Order of two Bloch levels at M in a hexagonal lattice with space group P6/mmm

A particle in the infinite continuum has H = −∇² + V, with

V = 0.1 C₁ − 0.05 C₂ + 0.05 C₃
C₁ = cos z
C₂ = cos x + cos y + cos(x − y)
C₃ = [cos x + cos y + cos(x − y)] cos 2z

The coordinates are the phases bᵢ·r of the cell's reciprocal basis, so ∇² = ∂x² + ∂x∂y + ∂y² + 0.25∂z², with energies in units of ħ²b₁²/2m. Reciprocal vectors G = (h, j, l) have integer entries, and |G|² = h² + hj + j² + 0.25l².

At Bloch vector k = (1/2, 0, 0), sector A is even under (x, y, z) → (−x, −x + y, z), (x, y, −z) and (−x, −y, −z). Sector B is odd under (−x, −x + y, z), (−x, −y, z) and (−x, −y, −z). Bound their lowest levels, E_A and E_B, and Δ = E_B − E_A.

Bounds and percentage ranges are rounded outwards (lower limits down, upper ones up), and each term in a sum's upper bound is rounded up. Percentages and bounds on Δ come from the printed numbers.

Term by term V ≥ −(0.1×1 + 0.05×3 + 0.05×3) = −0.4, and subdividing the cell proves V ≥ v = −0.309.

Sector A has symmetrized waves of kinetic energy 0.25, 0.5, 0.75, …, of which nine are needed.

function | kinetic energy t | mean square
f₁ = cos(x/2) | 0.25 | 1/2
f₂ = cos(x/2) cos z | 0.5 | 1/4
f₃ = cos(x/2 − y) | 0.75 | 1/2
f₄ = cos(x/2) cos 2z | 1.25 | 1/4
f₅ = cos(3x/2 − y) + cos(x/2 + y) | 1.75 | 1
f₆ = cos(x/2 − y) cos 2z | 1.75 | 1/4
f₇ = cos(3x/2) | 2.25 | 1/2
f₈ = cos(3x/2 − y) cos 2z + cos(x/2 + y) cos 2z | 2.75 | 1/2
f₉ = cos(3x/2) cos 2z | 3.25 | 1/4

C₁f₁ = f₂
C₂f₁ = (1/2) f₁ + f₃ + (1/2) f₅ + (1/2) f₇
C₃f₁ = (1/2) f₄ + f₆ + (1/2) f₈ + (1/2) f₉
Vf₁ = −0.025 f₁ + 0.1 f₂ − 0.05 f₃ + 0.025 f₄ − 0.025 f₅ + 0.05 f₆ − 0.025 f₇ + 0.025 f₈ + 0.025 f₉

So f₁ has energy θ = 0.25 − 0.025 = 0.225, and squared couplings (after normalization) w₂ = 0.1²/2 = 0.005, w₃ = 0.05² = 0.0025, w₄ = 0.025²/2 = 0.0003125, w₅ = 0.025²×2 = 0.00125, w₆ = 0.05²/2 = 0.00125, w₇ = 0.025² = 0.000625, w₈ = 0.025² = 0.000625 and w₉ = 0.025²/2 = 0.0003125. W = V − v is nonnegative with mean 0.284 in f₁, so Cauchy–Schwarz gives W ≥ |Wf₁⟩⟨Wf₁|/⟨f₁, Wf₁⟩ (Aronszajn). This rank-one term lifts the lowest level of −∇² + v from −0.059 to at least E, for any E between that and the next level, 0.191, at which Σ w/(t + v − E) ≤ 0.284²/(E + 0.059) − 0.284. At E = 0.142 the left side is 0.005/0.049 + 0.0025/0.299 + 0.0003125/0.799 + 0.0025/1.299 + 0.000625/1.799 + 0.000625/2.299 + 0.0003125/2.799 ≤ 0.1021 + 0.0084 + 0.0004 + 0.0020 + 0.0004 + 0.0003 + 0.0002 = 0.1138 and the right is at least 0.1172, so E_A ≥ 0.142. V averages −0.0125 in f₂, so f₁ + u f₂ has energy (0.225 + 0.1 u + 0.24375 u²)/(1 + 0.5 u²), and u = −0.36 gives E_A ≤ 0.208.

Sector B starts at t = 0.25, 0.5, 1.25, …, of which seven are needed.

function | t | mean square
g₁ = sin(x/2) | 0.25 | 1/2
g₂ = sin(x/2) cos z | 0.5 | 1/4
g₃ = sin(x/2) cos 2z | 1.25 | 1/4
g₄ = sin(3x/2 − y) + sin(x/2 + y) | 1.75 | 1
g₅ = sin(3x/2) | 2.25 | 1/2
g₆ = sin(3x/2 − y) cos 2z + sin(x/2 + y) cos 2z | 2.75 | 1/2
g₇ = sin(3x/2) cos 2z | 3.25 | 1/4

C₁g₁ = g₂
C₂g₁ = −(1/2) g₁ + (1/2) g₄ + (1/2) g₅
C₃g₁ = −(1/2) g₃ + (1/2) g₆ + (1/2) g₇
Vg₁ = 0.025 g₁ + 0.1 g₂ − 0.025 g₃ − 0.025 g₄ − 0.025 g₅ + 0.025 g₆ + 0.025 g₇

Here θ = 0.25 + 0.025 = 0.275, and w₂ = 0.1²/2 = 0.005, w₃ = 0.025²/2 = 0.0003125, w₄ = 0.025²×2 = 0.00125, w₅ = 0.025² = 0.000625, w₆ = 0.025² = 0.000625 and w₇ = 0.025²/2 = 0.0003125. Now W has mean 0.334, and E = 0.16 lies between −0.059 and 0.191. The sum is 0.005/0.031 + 0.0003125/0.781 + 0.00125/1.281 + 0.000625/1.781 + 0.000625/2.281 + 0.0003125/2.781 ≤ 0.162 + 0.001 + 0.001 + 0.001 + 0.001 + 0.001 = 0.167, against 0.334²/0.219 − 0.334 ≥ 0.175, so E_B ≥ 0.16. V averages 0.0125 in g₂, so g₁ + u g₂ has energy (0.275 + 0.1 u + 0.25625 u²)/(1 + 0.5 u²), and u = −0.39 gives E_B ≤ 0.26.

So far −0.048 ≤ Δ ≤ 0.118, which leaves the order open. Now let P project on a sector's n functions of least kinetic energy, listed above or not. Ritz's upper bound ignores the rest. Schur's lower bound keeps the couplings to them, but lowers V to −0.309 among them. Aronszajn's lowers W = V + 0.309 ≥ 0 to WP(PWP)⁻¹PW, and also bounds the second level, which Temple's inequality needs.

sector | n | Ritz (upper) | Schur | Aronszajn | Temple | (upper − best lower)/splitting | time
A | 1 | 0.225 | 0.130 | 0.142 | −0.018 | 156% | 5 ms
A | 3 | 0.2029 | 0.1995 | 0.1996 | 0.1875 | 6.2% | 5 ms
A | 7 | 0.20093 | 0.20002 | 0.20004 | 0.19456 | 1.7% | 4 ms
A | 16 | 0.200142 | 0.200125 | 0.200126 | 0.199939 | 0.030% | 6 ms
A | 37 | 0.20012704 | 0.20012694 | 0.20012694 | 0.20012504 | 0.00019% | 10 ms
B | 1 | 0.28 | 0.15 | 0.16 | 0.08 | 226% | 5 ms
B | 3 | 0.2547 | 0.2529 | 0.2530 | 0.2453 | 3.2% | 4 ms
B | 8 | 0.25356 | 0.25319 | 0.25319 | 0.25045 | 0.70% | 5 ms
B | 18 | 0.25323267 | 0.25323209 | 0.25323210 | 0.25322169 | 0.0011% | 5 ms

Hence 0.05310506 ≤ Δ ≤ 0.05310573, and A is lower. Among all the levels at this k (uncertified), E_A is band 1 and E_B is band 2.

First-order perturbation theory gives Δ = 0.05. Second order gives 0.225 − 0.005/0.25 − 0.0025/0.5 − 0.0003125/1 − 0.0025/1.5 − 0.000625/2 − 0.000625/2.5 − 0.0003125/3 ≈ 0.1973542 for A, which is provably too low, by about 5.2% of |Δ|. For B it gives 0.275 − 0.005/0.25 − 0.0003125/1 − 0.00125/1.5 − 0.000625/2 − 0.000625/2.5 − 0.0003125/3 ≈ 0.2531875, which is provably too low, by 0.083% to 0.086% of |Δ|.

Against E_A ≈ 0.200127, at n = 7 the Ritz value, 0.200925, is 0.000798 too high and the Schur bound, 0.200023, is 0.000104 too low. The omitted part of the state has mean kinetic energy 2.6 and mean potential −0.05 (uncertified), where the bound assumes −0.309. Giving every omitted function the least of their kinetic energies, 2, makes the Schur bound 0.199650, which multiplies its error by 4.6. Using the floor −0.4 instead makes the Schur bound 0.199981, which multiplies its error by 1.4.